Local energies of the spin-(½, 1) compass two-leg ladder with single-ion anisotropy

Each cell n ∈ ℤ has spins aₙ and bₙ of lengths ½ and 1 (ħ = 1), and

H = Σₙ [−aˣₙaˣₙ₊₁ − bˣₙbˣₙ₊₁ + 1.5 aᶻₙbᶻₙ + 2 (bᶻₙ)²].

Bound the ground-state energy per cell, e, by Barta's inequality with Jastrow functions.

Bounds are rounded outwards (lower ones down, upper ones and ⟨H⟩ up). Gaps come from the printed bounds.

No off-diagonal element in the z basis is positive. The ground state is then nonnegative, so for any ψ > 0, e is an average of the local energy Hψ/ψ per cell over configurations, and at least its minimum. For spins of length s and z component m, put ψ = φ Π √binomial(2s, s + m). A step from m to m ± 1 then contributes s ∓ m in place of a square root. A pattern lists the sites in the order a₁, b₁, a₂, … and repeats. In patterns, +, 0 and − are m = 1, 0 and −1.

For φ = 1 the local energy is 1.5 on ↑+, −1.25 on ↑0, 0 on ↑−, 0.125 on ↑+↑0 and −0.625 on ↑0↑−, and a search of all patterns finds nothing lower than −1.25.

For φ = Πₙ u^((bᶻₙ)²), lowering aᶻₙ and lowering aᶻₙ₊₁ multiplies φ by 1; lowering aᶻₙ and raising aᶻₙ₊₁, by 1; lowering bᶻₙ and lowering bᶻₙ₊₁, by u^(−2bᶻₙ − 2bᶻₙ₊₁ + 2); lowering bᶻₙ and raising bᶻₙ₊₁, by u^(−2bᶻₙ + 2bᶻₙ₊₁ + 2) (with the values before the move).

pattern | local energy | at u = 3/4
↑+ | 2.5 − u⁻² | 0.7222
↑0 | −0.25 − u² | −0.8125
↑− | 1 − u⁻² | −0.7778
↑+↑0 | 0.125 | 0.1250
↑0↑− | −0.625 | −0.6250

Each piece of the local energy depends on at most three consecutive spins, so a configuration is a path through overlapping words, and the lowest is a cycle. The table shows a few, including the lowest from a search of them all, the pattern ↑0, so e ≥ −0.8125.

A matrix-product state of bond dimension 32 gives e ≤ −0.550. Each row below optimizes one factor for every product of z components of its type and of even degree. Distances count places in the order above. The factors printed above were simplified, so a row of the same type can do better. A gap is the distance to −0.550 as a fraction of that bound's depth below the infinite-temperature energy of 4/3.

products | factors | e ≥ | gap | some lowest patterns | ⟨H⟩ in ψ | time
one site | 1 | −0.805 | 14% | ↓+, ↓0 | −0.454 | 0.01 s
pairs, distance ≤ 1 | 3 | −0.688 | 7.3% | ↓+, ↓0, ↓− | −0.526 | 0.01 s
pairs, distance ≤ 2 | 5 | −0.688 | 7.3% | ↑+, ↓+, ↓0 | −0.526 | 0.02 s
pairs, distance ≤ 3 | 7 | −0.688 | 7.3% | ↑+, ↓+, ↓0 | −0.526 | 0.06 s
pairs, distance ≤ 4 | 9 | −0.688 | 7.3% | ↑+, ↓+, ↓0 | −0.526 | 0.3 s
degree ≤ 4, distance ≤ 2 | 9 | −0.612 | 3.3% | ↑+, ↓0, ↓− | −0.5421 | 0.03 s
degree ≤ 4, distance ≤ 3 | 19 | −0.604 | 2.9% | ↓0, ↑0↓0, ↑+↑0↓− | −0.5435 | 0.2 s

So local energies and that state give −0.604 ≤ e ≤ −0.550. The lower bound comes from the optimized factors of the row “degree ≤ 4, distance ≤ 3”, by a separate certificate that is not printed. For comparison, locally translation-invariant density matrices on six spins give e ≥ −0.604 (0.2 s).